Magnetization steps of spins 5/2 on a sawtooth ring of 4 triangles

All 8 sites have spin s = 5/2. H = Σ J Sᵢ·Sⱼ over 12 bonds:
J = 1 on 1–2, 1–3, 1–7, 1–8, 2–3, 3–4, 3–5, 4–5, 5–6, 5–7, 6–7, 7–8
Bound the lowest energy E(S) of each total spin. With M the total Sᶻ, which M are provably the ground state's in H − hM?

Bounds on E(S) are rounded outwards (lower ones down, upper ones up). Gaps, steps and percentages come from the printed numbers.

The polarized state has E(20) = 12×6.25 = 75. A magnon Σ uᵢS⁻ᵢ lowers this by ε if εuᵢ = Σⱼ J sⱼ(uᵢ − uⱼ). Here Σⱼ J sⱼ is 10 on {1,3,5,7} and 5 on {2,4,6,8}, which leads to ε(ε − 5)(ε − 10)(ε − 15)(ε² − 15ε + 75/2)² = 0. The largest ε is 15. With each spin split into 2s spins 1/2, magnons are bosons whose hard cores and SᶻSᶻ repulsion (J > 0) only raise the energy, so E(20 − k) ≥ 75 − 15k, and ε is the saturation field. A mode with this ε has u = 1 on {1,5} and −1 on {3,7}, and 0 elsewhere.

For S = 10, split H − 5M into solvable pieces, whose minima add up to a lower bound. S(A) sums the spins on the sites A. M′ is a piece's own M:
  0.5 S(1,2,3)² − 2.5M′ is least at spin 3/2: 0.5×3.75 − 2.5×(3/2) = −1.875; likewise S(1,7,8)², S(3,4,5)² and S(5,6,7)²
The pieces' fields total 2×2.5 = 5 on 1, 3, 5, 7; 2.5 on 2, 4, 6, 8. The field missing on single spins costs at most 4×2.5×(5/2) = 25. Subtract the squares' s(s+1) terms, 52.5. The sum is −4×1.875 − 25 − 52.5 = −85, so at M = S, E(S) ≥ −85 + 5S.

A moment bound minimizes ⟨H⟩ requiring only ⟨O†O⟩ ≥ 0 for spin polynomials O of a given degree (at degree 3, scalars and vectors on connected sites), and that S² acts as S(S+1) in the moments used. From degree 2 it also uses two facts about a sector's lowest state: ⟨[H, Sᵢ·Sⱼ×Sₖ]⟩ = 0, and ⟨[O, [H, O]]⟩ ≥ 0 for O = Σ c Sᵢ·Sⱼ. At S = 10 the sizes are 6 (<0.1 s), 71 (<0.1 s) and 309 (0.2 s) moments. Certified bounds on E(S), with the pieces retuned for each S:
S | multiplets | magnons ≥ | pieces ≥ | degree 1 ≥ | degree 2 ≥ | degree 3 ≥ | trial ≤
19 | 7 | 60.00 | 60.00 | 39.67 | 59.92 | 59.99 | 60.00
18 | 28 | 45.00 | 45.00 | 26.59 | 45.84 | 45.98 | 45.99
17 | 84 | 30.00 | 32.00 | 14.51 | 32.75 | 32.95 | 32.96
16 | 210 | 15.00 | 19.00 | 3.42 | 20.65 | 20.91 | 20.92
15 | 462 | 0.00 | 8.00 | −6.66 | 9.54 | 9.84 | 9.86
14 | 916 | −15.00 | −3.00 | −15.74 | −0.59 | −0.24 | −0.22
13 | 1660 | −30.00 | −12.00 | −23.82 | −9.73 | −9.35 | −9.32
12 | 2779 | −45.00 | −21.00 | −30.90 | −17.89 | −17.50 | −17.45
11 | 4333 | −60.00 | −28.00 | −36.98 | −25.09 | −24.72 | −24.64
10 | 6328 | −75.00 | −35.00 | −42.05 | −31.30 | −31.04 | −30.96
9 | 8680 | −90.00 | −40.00 | −46.13 | −36.17 | −35.64 | −35.47
8 | 11,200 | −105.00 | −45.00 | −49.20 | −39.94 | −39.36 | −39.20
7 | 13,600 | −120.00 | −48.00 | −51.28 | −42.78 | −42.19 | −42.00
6 | 15,520 | −135.00 | −51.00 | −52.35 | −44.75 | −44.14 | −43.93
5 | 16,576 | −150.00 | −51.00 | −52.51 | −45.97 | −45.30 | −44.96
4 | 16,429 | −165.00 | −51.00 | −52.51 | −46.65 | −45.83 | −45.34
3 | 14,875 | −180.00 | −51.00 | −52.51 | −46.96 | −46.02 | −45.18
2 | 11,900 | −195.00 | −51.00 | −52.51 | −46.99 | −46.05 | −45.28
1 | 7700 | −210.00 | −51.00 | −52.51 | −46.86 | −45.99 | −45.19
0 | 2666 | −225.00 | −51.00 | −52.51 | −46.69 | −45.87 | −45.26

Relative to the spectrum's width, about 75 + 45.34 = 120.34, the worst gaps to the trial energies are 149% for magnons (at S = 0), 5.9% for pieces (at S = 6), 17% for degree 1 (at S = 19), 1.5% for degree 2 (at S = 3) and 0.70% for degree 3 (at S = 3).

M = S is lowest wherever its trial energy − hS is below the lower bound − hS′ of every other spin S′. That proves these steps below saturation:
  M = 6 between h = −43.93 + 45.3 = 1.37 and −42.19 + 43.93 = 1.74
  M = 7 between h = −42 + 44.14 = 2.14 and −39.36 + 42 = 2.64
  M = 8 between h = −39.2 + 42.19 = 2.99 and −35.64 + 39.2 = 3.56
  M = 9 between h = −35.47 + 39.36 = 3.89 and −31.04 + 35.47 = 4.43
  M = 10 between h = −30.96 + 35.64 = 4.68 and −24.72 + 30.96 = 6.24
  M = 11 between h = −24.64 + 31.04 = 6.4 and −17.5 + 24.64 = 7.14
  M = 12 between h = −17.45 + 24.72 = 7.27 and −9.35 + 17.45 = 8.1
  M = 13 between h = −9.32 + 17.5 = 8.18 and −0.24 + 9.32 = 9.08
  M = 14 between h = −0.22 + 9.35 = 9.13 and 9.84 + 0.22 = 10.06
  M = 15 between h = 9.86 + 0.24 = 10.1 and 20.91 − 9.86 = 11.05
  M = 16 between h = 20.92 − 9.84 = 11.08 and 32.95 − 20.92 = 12.03
  M = 17 between h = 32.96 − 20.91 = 12.05 and 45.98 − 32.96 = 13.02
  M = 18 between h = 45.99 − 32.95 = 13.04 and 60 − 45.99 = 14.01
  M = 19 between h = 60 − 45.98 = 14.02 and 75 − 60 = 15
The widest of these, at 1/2 of the full M, spans 10% of the saturation field. The table leaves M = 0, 1, 2, 3, 4 and 5 undecided.